Eleven strictly correlated electrons in a dome-shaped cloud with a Gaussian core

In continuous three-dimensional space, eleven electrons have a density ρ that is the sum of a part ∝ exp(−r²), holding 1, and a part ∝ √(1 − r²/16) for r < 4, holding 10. Pairs at distance d repel with w = 1/d. V is the least mean repulsion of any plan, a joint distribution of the 11 positions with density ρ.

Bounds on V are rounded outwards (lower ones down, upper ones up), and percentages come from the printed numbers unless stated otherwise.

A first bound uses only ∫r²ρ = 1·1.5 + 10·8 = 81.5. As Σ_{i<j} d² = 11Σ|r_i|² − |Σr_i|², the mean d² of the 55 pairs is at most (1/5)·81.5 = 16.3, and since w is falling and convex in d², V is at least 55 times w at that d²: V ≥ 13.6.

Upper bounds. The mean number N(r) within r is 1, 2, … at r = 1.18, 1.66, 2.03, 2.34, 2.60, 2.83, 3.04, 3.25, 3.45, 3.67. Cut ρ into 2200 thin shells of equal weight, deal them into 200 equally likely configurations, optimize each one's angles and rotate it at random. Placing electrons at N(r) = t, 1 + t, 2 + t, … for 0 < t < 1 gives V ≤ 15.5492, the zigzag t, 2 − t, 2 + t, 4 − t, 4 + t, … gives 15.5183, and annealing the deal gives 15.5137 (9 s).

Lower bounds. Suppose w ≥ g = u(r) + u(r′) + Σ_{l≤L} K_l(r, r′) P_l(cos θ) at all radii and mutual angles θ, where each kernel K_l is positive semidefinite. Summed over all pairs and self-pairs, its term is a sum of squared multipole moments, which average at least those of ρ (zero for l > 0). So V ≥ 10∫ρu + ½∬ρρK₀ − ½Σ∫ρK_l(r, r). A semidefinite program finds g in 20 radial splines, and interval arithmetic checks it everywhere, lowering it slightly where needed. Gaps to the best plan are relative to its repulsion:
L | unknowns | V ≥ | gap | time | g at r = r′ = 2.7
0 | 210 | 11.4228 | 26% | 5 s | 0.185
1 | 420 | 14.7260 | 5.1% | 5 s | 0.261 + 0.111 cos θ
2 | 630 | 15.3179 | 1.3% | 6 s | 0.284 + 0.146 cos θ + 0.047 P₂
3 | 840 | 15.4936 | 0.13% | 6 s | 0.299 + 0.174 cos θ + 0.080 P₂ + 0.025 P₃
4 | 1050 | 15.4974 | 0.11% | 9 s | 0.302 + 0.180 cos θ + 0.087 P₂ + 0.030 P₃ + 0.004 P₄
6 | 1470 | no gain | 0.11% | 15 s | 0.302 + 0.180 cos θ + 0.087 P₂ + 0.031 P₃ + 0.004 P₄
Terms of g under 0.0005 in size are left out.

So 15.4974 ≤ V ≤ 15.5137. What follows is uncertified. In the best plan, multipole fluctuations account for 8% of the unrounded gap (l = 2), 4% (l = 3) and 10% (l = 4). The rest is any other l, w − g on the plan's pairs, and discretization.

The bound's derivative approximates the Kantorovich potential v = δV/δρ; a trap −v would balance the repulsion. The last three columns are averages over the best plan, for an electron at r and for the count within r:
r | N(r) | ρ | v − v(3.9) | r² × outward force | distance to nearest neighbour | count's variance
0.61 | 0.20 | 0.19 | 1.76 | 0.10 | 2.1 | 0.16
0.94 | 0.59 | 0.14 | 1.64 | 0.35 | 2.2 | 0.24
1.5 | 1.64 | 0.078 | 1.37 | 1.27 | 2.1 | 0.23
2 | 2.91 | 0.058 | 1.07 | 2.46 | 2.2 | 0.34
2.3 | 3.87 | 0.053 | 0.887 | 3.28 | 2.3 | 0.11
2.6 | 5.01 | 0.048 | 0.703 | 4.12 | 2.5 | 0.26
2.8 | 5.87 | 0.045 | 0.583 | 4.63 | 2.5 | 0.48
3.1 | 7.27 | 0.040 | 0.411 | 5.39 | 2.8 | 0.27
3.3 | 8.25 | 0.036 | 0.302 | 5.82 | 2.8 | 1.57
3.5 | 9.22 | 0.031 | 0.197 | 6.22 | 2.9 | 0.60
3.8 | 10.50 | 0.020 | 0.0480 | 6.83 | 3.0 | 0.25
3.9 | 10.82 | 0.014 | 0 | 7.03 | 3.1 | 0.15

How closely the rounded series for g follow w at r = r′ = 2.7:
θ | w | L = 1 | L = 2 | L = 4 | L = 6
15° | 1.419 | 0.368 | 0.467 | 0.581 | 0.582
30° | 0.716 | 0.357 | 0.440 | 0.522 | 0.522
45° | 0.484 | 0.339 | 0.399 | 0.444 | 0.444
60° | 0.370 | 0.317 | 0.351 | 0.367 | 0.366
75° | 0.304 | 0.290 | 0.303 | 0.304 | 0.304
90° | 0.262 | 0.261 | 0.261 | 0.260 | 0.260
105° | 0.233 | 0.232 | 0.227 | 0.232 | 0.232
120° | 0.214 | 0.206 | 0.205 | 0.213 | 0.214
150° | 0.192 | 0.165 | 0.187 | 0.191 | 0.191
180° | 0.185 | 0.150 | 0.185 | 0.183 | 0.182

Each program's dual is a relaxed pair distribution. In any plan 11 + 2⟨Σ_{i<j} P_l(cos θ)⟩ is a mean square, but these distributions need to keep it nonnegative only for l ≤ L:
l | L = 1 | L = 2 | L = 4 | L = 6 | plan
1 | 0.3 | 0.2 | 0.1 | 0.1 | 0.1
2 | −40 | 1.1 | 1.3 | 1.3 | 1.3
3 | 26 | −29 | 0.8 | 0.8 | 0.7
4 | 43 | 51 | 0.9 | 0.9 | 2.1
5 | −5 | 2.6 | 32 | 32 | 33
6 | −10 | 28 | 13 | 13 | 12

Some of the plan's configurations, as radii and angles from the outermost, with their repulsion before rounding:
3.9 at 0°, 3.1 at 89°, 3.1 at 89°, 3.1 at 90°, 2.8 at 135°, 2.8 at 135°, 2.8 at 135°, 1.9 at 57°, 1.9 at 57°, 1.9 at 56°, 0.48 at 177°: repulsion 15.6
3.8 at 0°, 3.3 at 82°, 3.2 at 96°, 3.2 at 138°, 3.0 at 85°, 2.8 at 134°, 2.5 at 129°, 2.1 at 61°, 1.9 at 60°, 1.5 at 51°, 0.72 at 153°: repulsion 15.6
3.7 at 0°, 3.6 at 142°, 3.4 at 78°, 3.3 at 100°, 3.0 at 83°, 2.6 at 125°, 2.5 at 134°, 2.2 at 63°, 1.7 at 60°, 1.5 at 52°, 0.88 at 146°: repulsion 15.5
3.8 at 0°, 3.6 at 141°, 3.5 at 140°, 3.4 at 75°, 2.8 at 73°, 2.7 at 74°, 2.4 at 82°, 2.3 at 82°, 1.7 at 134°, 1.3 at 131°, 1.0 at 8°: repulsion 15.5
3.8 at 0°, 3.7 at 148°, 3.5 at 76°, 3.4 at 130°, 2.8 at 74°, 2.6 at 69°, 2.4 at 94°, 2.2 at 76°, 1.9 at 136°, 1.2 at 131°, 1.1 at 24°: repulsion 15.4